The low levels of Li₂H₃⁸⁺ as a piece of the face-centred cubic lattice

Nuclei 1–5, of charges 3, 1, 1, 1, 3, are fixed at (0,0,1), (0,1,0), (0,2,1), (1,2,0) and (2,2,1), in units of 1.2/√2. An electron in ℝ³, at distances r₁, …, r₅ from them, has H = −½Δ − 3/r₁ − 1/r₂ − 1/r₃ − 1/r₄ − 3/r₅ in atomic units. Which levels lie below −3.92, and in what order?

Bounds are rounded outwards (lower ones down, upper ones up). Gaps come from the printed bounds.

The point group Cs makes the sites within {1,5} and {2,4} equivalent. Its 2 symmetry sectors are named here by a function that belongs to each, about the centroid, (s) being the invariant one. The second level of (s) is called 2(s). One s orbital on each of the 5 sites spans 3×(s) and 2×(x+y), and the 15 p orbitals span 8×(s) and 7×(x+y).

The table gives the distances Rᵢⱼ and, from their unrounded values, the potential of the other charges Zⱼ and ⟨H⟩ (rounded up) in each nucleus's own 1s orbital.
site | to 1 | to 2 | to 3 | to 4 | to 5 | Σ Zⱼ/Rᵢⱼ | 1s energy
1 | 0 | 1.2 | 1.70 | 2.08 | 2.4 | 3.15 | −7.65
2 | 1.2 | 0 | 1.2 | 1.2 | 2.08 | 5.61 | −5.20
3 | 1.70 | 1.2 | 0 | 1.2 | 1.70 | 5.20 | −5.04

By Birman–Schwinger, the levels below −(2.8)²/2 are as many as the eigenvalues above 2.8 of Σ ZᵢPᵢₙ/n, where Zᵢ is site i's charge and Pᵢₙ projects on its shell n of Sturmians (hydrogen orbitals with exponent 2.8) in the inner product of −½Δ + 3.92. Past shell N, replacing 1/n by 0 can only lower that count, and by 1/(N+1) only raise it. The larger count is finite once 9/(N+1) < 2.8, from N = 3 on. Interval arithmetic gives these numbers of levels in each sector, and of states in all:
N | (s) | (x+y) | states | time
2 | ≥1 | ≥1 | ≥2 | 10 ms
3 | 2–7 | 1–6 | 3–13 | 30 ms
4 | 3–5 | 1–3 | 4–8 | 40 ms
6 | 4 | 2 | 6 | 0.1 s
So exactly 6 states, not counting spin, lie below −3.92.

Moving the exponent from 2.8 until a count changes encloses each level E.
level | N=4 (0.3 s) | N=6 (0.6 s) | N=10 (5.4 s) | functions | last gap/(−E)
1(s) | [−9.09, −6.64] | [−8.23, −7.31] | [−7.92, −7.66] | 990 | 3%
2(s) | [−6.13, −4.80] | [−5.92, −5.51] | [−5.809, −5.709] | 990 | 2%
3(s) | [−4.75, −4.17] | [−4.638, −4.557] | [−4.620, −4.609] | 990 | 0.2%
4(s) | [−4.62, −3.63] | [−4.47, −4.28] | [−4.418, −4.381] | 990 | 0.8%
1(x+y) | [−9.06, −6.01] | [−8.15, −7.04] | [−7.80, −7.49] | 935 | 4%
2(x+y) | [−4.85, −3.06] | [−4.50, −4.06] | [−4.373, −4.290] | 935 | 2%
Of 8 pairs of levels in different sectors, these columns order 3, 6 and 7. N = 10 proves (1(s), 1(x+y), overlapping) < 2(s) < 3(s) < 4(s) < 2(x+y).

The counts are also what Lehmann's method needs. If (H−λ)(H+3.92) is negative on the span of m independent trial functions of a sector, the top m of its counted levels lie above λ. With Ritz's upper bounds, even-tempered s, p, d and f Gaussians of that symmetry give
1(s) in [−7.807794, −7.807697], 2(s) in [−5.76931, −5.76919], 3(s) in [−4.61709, −4.61646] and 4(s) in [−4.4059, −4.4037] (411 functions, 25 s);
1(x+y) in [−7.671606, −7.671513] and 2(x+y) in [−4.33854, −4.33817] (349 functions, 23 s).
Taking the better of each pair of bounds, 1(s) < 1(x+y) < 2(s) < 3(s) < 4(s) < 2(x+y).

The first excitation, to 1(x+y), costs between 0.136 and 0.137.

With all lengths times 0.5, N = 10 gives 1(s) in [−11.965, −11.919], 1(x+y) in [−10.069, −9.970], 2(s) in [−7.378, −7.334], 3(s) in [−6.5711, −6.5663], 4(s) in [−5.431, −5.398] and 2(x+y) in [−4.753, −4.721]. So these levels have the same order at both sizes.